A donor off centre in a square quantum well in a magnetic field

An electron between hard walls at z = 0 and 0.75 has H = ½(p + A)² − 1/r, with r measured from z = 0.1875 on the axis, and A = (−y, x), in effective atomic units. In the continuum, enclose E, the lowest level with L_z = −1, measured from (8/9)π² + 1.

Bounds are rounded outwards (lower ones down, upper ones up), with the costs Δ rounded down, and θ and the lowest K up. Percentages come from the printed bounds, and the one after “at most” is rounded up.

With ρ the distance in the plane, 1/r ≤ 1/ρ, and dropping the diamagnetic term gives the two-dimensional level n = 3/2, E ≥ −2/9 − 2, the last term being B(L_z − 1)/2.

Subband n is sin(nπz/0.75). The next six subbands, 2, 3, 4, 5, 6 and 7, cost 3, 8, 15, 24, 35 and 48 times (8/9)π² more than the lowest, or at least Δ = 26.3, 70.1, 131, 210, 307 and 421. Hydrogen's ground state and the diamagnetic inequality give ⟨1/r⟩ ≤ √(2⟨K⟩) for the whole kinetic energy K. The ratio of that bound to K's excess over the threshold falls as K grows. So in the higher subbands it is greatest at their lowest K, about 36.1, where it's √72.2/26.3 ≤ θ = 0.33. So 0.67Δ is left after the attraction. Let V(ρ) be the elements of 1/r from the lowest subband, with V₁ the diagonal one. Keeping that subband alone, the planar well of depth V₁ bounds E from above. Completing a square with each higher subband's remaining cost gives the deeper well W = V₁ + ΣV²/(0.67Δ), which bounds it from below. The table shows three of the V. Its W sums five, unrounded, and charges the rest of the variance to the sixth Δ.
ρ | 1/ρ | V₁ | V to 2 | V to 3 | V to 4 | variance of 1/r | W | 2.12/ρ − 1.639 + 0.5ρ²
0.03 | 33.3 | 8.52 | 6.0 | 2.3 | −0.87 | 60 | 10.8 | 69.0
0.05 | 20.0 | 7.17 | 4.3 | 1.2 | −0.72 | 25 | 8.29 | 40.8
0.08 | 12.5 | 5.94 | 2.9 | 0.51 | −0.53 | 9.8 | 6.43 | 24.9
0.1 | 10.0 | 5.36 | 2.3 | 0.27 | −0.42 | 5.9 | 5.67 | 19.6
0.2 | 5.00 | 3.65 | 0.91 | −0.077 | −0.13 | 0.86 | 3.70 | 8.98
0.4 | 2.50 | 2.21 | 0.24 | −0.063 | −0.012 | 0.061 | 2.21 | 3.74
0.6 | 1.67 | 1.56 | 0.090 | −0.030 | 1.5e-4 | 0.0090 | 1.56 | 2.07
1 | 1.00 | 0.975 | 0.023 | −0.0088 | 0.0010 | 6.0e-4 | 0.975 | 0.981
2 | 0.500 | 0.497 | 0.0031 | −0.0013 | 2.2e-4 | 1.1e-5 | 0.497 | 1.42
3 | 0.333 | 0.332 | 9.3e-4 | −3.9e-4 | 7.0e-5 | 1.0e-6 | 0.332 | 3.57
The last column is proved to exceed W, so E ≥ −2 + 1.639 − 2.12²/(2·1.5²) ≥ −1.360. The mean squared separation along z is 0.5625·(7/48 − 0.5/π²) ≈ 0.0535, so far out V₁ ≈ 1/ρ − 0.0268/ρ³.

Fine staircases put V₁'s level between −0.911591 and −0.911317, so E ≤ −0.911317. All the V² add up to the variance of 1/r in the lowest subband, so W's sum can stop after a few terms, with the remainder charged to the next Δ:
terms | next Δ | lower | gap/binding | seconds
0 | 26.3 | −0.912212 | 0.098% | 0.4
1 | 70.1 | −0.912181 | 0.095% | 0.4
2 | 131 | −0.912176 | 0.094% | 0.4
3 | 210 | −0.912175 | 0.094% | 0.4
5 | 421 | −0.912175 | 0.094% | 0.4
So one subband misses at most 0.095% of the binding energy, which is taken at the upper bound. The staircases' own error is 32% of the last gap.

The one-subband state has ⟨ρ⟩ ≈ 1.18 and ⟨V₁⟩ ≈ 0.972, and ⟨V²⟩/Δ is 0.0099/26.3 ≈ 3.8e-4 for 2, 4.2e-4/70.1 ≈ 6.0e-6 for 3, 1.6e-4/131 ≈ 1.2e-6 for 4, 1.9e-4/210 ≈ 9.0e-7 for 5 and 7.1e-5/307 ≈ 2.3e-7 for 6 (uncertified).

Scaling the whole geometry, with each E measured from its own subband:
width | θ | lower | upper | gap/binding
0.225 | 0.096 | −0.953813 | −0.953521 | 0.031%
0.45 | 0.2 | −0.938473 | −0.938107 | 0.039%
0.6 | 0.26 | −0.925802 | −0.925276 | 0.057%
0.75 | 0.33 | −0.912175 | −0.911317 | 0.094%
0.9 | 0.4 | −0.89819 | −0.89672 | 0.16%